Gap of a frustration-free condensate with 3 modes

N bosons with annihilators a, b, c have the Hamiltonian H/N, where H = 2B₁†B₁ + B₂†B₂ and
B₁ = a² − b²
B₂ = ac − c²
Bound the least nonzero level Δ as N → ∞.

All bounds are rounded outwards (lower ones down, upper ones up). The percentage width comes from the printed bounds.

H is a sum of positive terms hᵢⱼ, one for each pair of particles. On monomials in the creation operators it acts by differentiation, and is an integer matrix. Two particles: H = [[4,−4], [−4,4]] on a²,b²; H = [[1,−2], [−1,2]] on ac,c²; and H = 0 on any other pair. So a pair term has norm 8.

Upper bounds. A condensate φ on which every B vanishes has zero energy. Move one boson to an eigenvector of the weighted sum of ∇B∇Bᵀ/|φ|². That state is an eigenstate of H/N up to an error of order 1/√N, so each nonzero eigenvalue x is at least Δ. For example, by amplitudes a:b:c,
1:1:0 has [[8,−8,0], [−8,8,0], [0,0,1]]/2, x(2x − 1)(x − 8) = 0, so Δ ≤ 1/2.
1:1:1 has [[9,−8,−1], [−8,8,0], [−1,0,1]]/3, x(3x² − 18x + 8) = 0, so Δ ≤ (9 − √57)/3 ≤ 0.4834.

Lower bounds. H² sums products of pair terms that coincide (≥ 0), share one particle (T) or are disjoint (R ≥ 0). If T + tR ≥ κH for n particles and some fixed t, averaging over the n-subsets of N particles gives T + tR(n − 3)/(N − 3) ≥ κH(N − 2)/(n − 2). For large N the left side is at most H², so Δ ≥ κ/(n − 2). For n = 3, κ is the least generalized eigenvalue away from the zero mode. On the classes of connected states on which H acts, leaving out repeated spectra:
a³,ab²: H = [[12,−4], [−12,4]], T = [[96,−32], [−96,32]], κ = 8
a²c,ac²,b²c,c³: H = [[6,−2,−4,0], [−2,4,0,−6], [−4,0,4,0], [0,−2,0,6]], T = [[18,−14,−8,12], [−14,20,8,−42], [−8,8,0,0], [4,−14,0,30]], κ³ − 6κ² − 7κ + 40 = 0, κ = −2.601
abc,bc²: H = [[1,−2], [−1,2]], T = [[0,0], [0,0]], κ = 0
That proves nothing.
For n = 4, t = 1, κ is the least generalized eigenvalue away from the zero mode. On the classes of connected states on which H acts:
a⁴,a²b²,b⁴: H = [[24,−4,0], [−24,8,−24], [0,−4,24]], T + R = [[480,−96,96], [−576,192,−576], [96,−96,480]], (κ − 16)(κ − 24) = 0, κ = 16
a³b,ab³: H = [[12,−12], [−12,12]], T + R = [[192,−192], [−192,192]], κ = 16
a³c,a²c²,ab²c,ac³,b²c²,c⁴: H = [[15,−2,−4,0,0,0], [−3,10,0,−6,−4,0], [−12,0,5,0,−2,0], [0,−4,0,9,0,−12], [0,−4,−1,0,6,0], [0,0,0,−3,0,12]], T + R = [[174,−44,−48,12,16,0], [−66,96,16,−96,−32,72], [−144,32,40,0,−16,0], [12,−64,0,114,16,−216], [24,−32,−8,24,16,0], [0,12,0,−54,0,144]], 11κ⁵ − 367κ⁴ + 3768κ³ − 10124κ² − 17184κ + 27648 = 0, κ = −1.796
a²bc,abc²,b³c,bc³: H = [[6,−2,−12,0], [−2,4,0,−6], [−4,0,12,0], [0,−2,0,6]], T + R = [[50,−14,−120,12], [−14,20,24,−42], [−40,8,96,0], [4,−14,0,30]], κ³ − 14κ² + 41κ + 32 = 0, κ = −0.6361
That proves nothing.

Lower bounds on Δ as n grows. Knabe's version uses only the n-particle gap ε and the pair term's norm, and the other columns are κ/(n − 2):
n | largest matrix | gap ε of H ≥ | Knabe (ε − 8)/(n − 2) | t = 0 | t = 1 | t = 100 | seconds
3 | 4 | 2 | none | fails (≈ −2.6) | fails (≈ −2.6) | fails (≈ −2.6) | 0.01
4 | 6 | 2.293 | none | fails (≈ −1.4) | fails (≈ −0.90) | fails (≈ −0.47) | 0.01
5 | 9 | 2.541 | none | fails (≈ −0.77) | fails (≈ −0.35) | fails (≈ −0.13) | 0.01
7 | 16 | 2.872 | none | fails (≈ −0.19) | fails (≈ −0.064) | 0.100 | 0.02
10 | 30 | 3.401 | none | fails (≈ −0.030) | 0.0362 | 0.263 | 0.03
15 | 64 | 4.637 | none | 0.00440 | 0.119 | 0.398 | 0.08
25 | 169 | 8.402 | 0.0174 | 0.0253 | 0.231 | 0.472 | 0.3

So 0.472 ≤ Δ ≤ 0.4834, a width of 2.4% of the upper bound. A worst state (uncertified) at n = 25, t = 100 has mean composition 36:37:27%, against 33:33:33% (100% in all before rounding) for the best condensate above.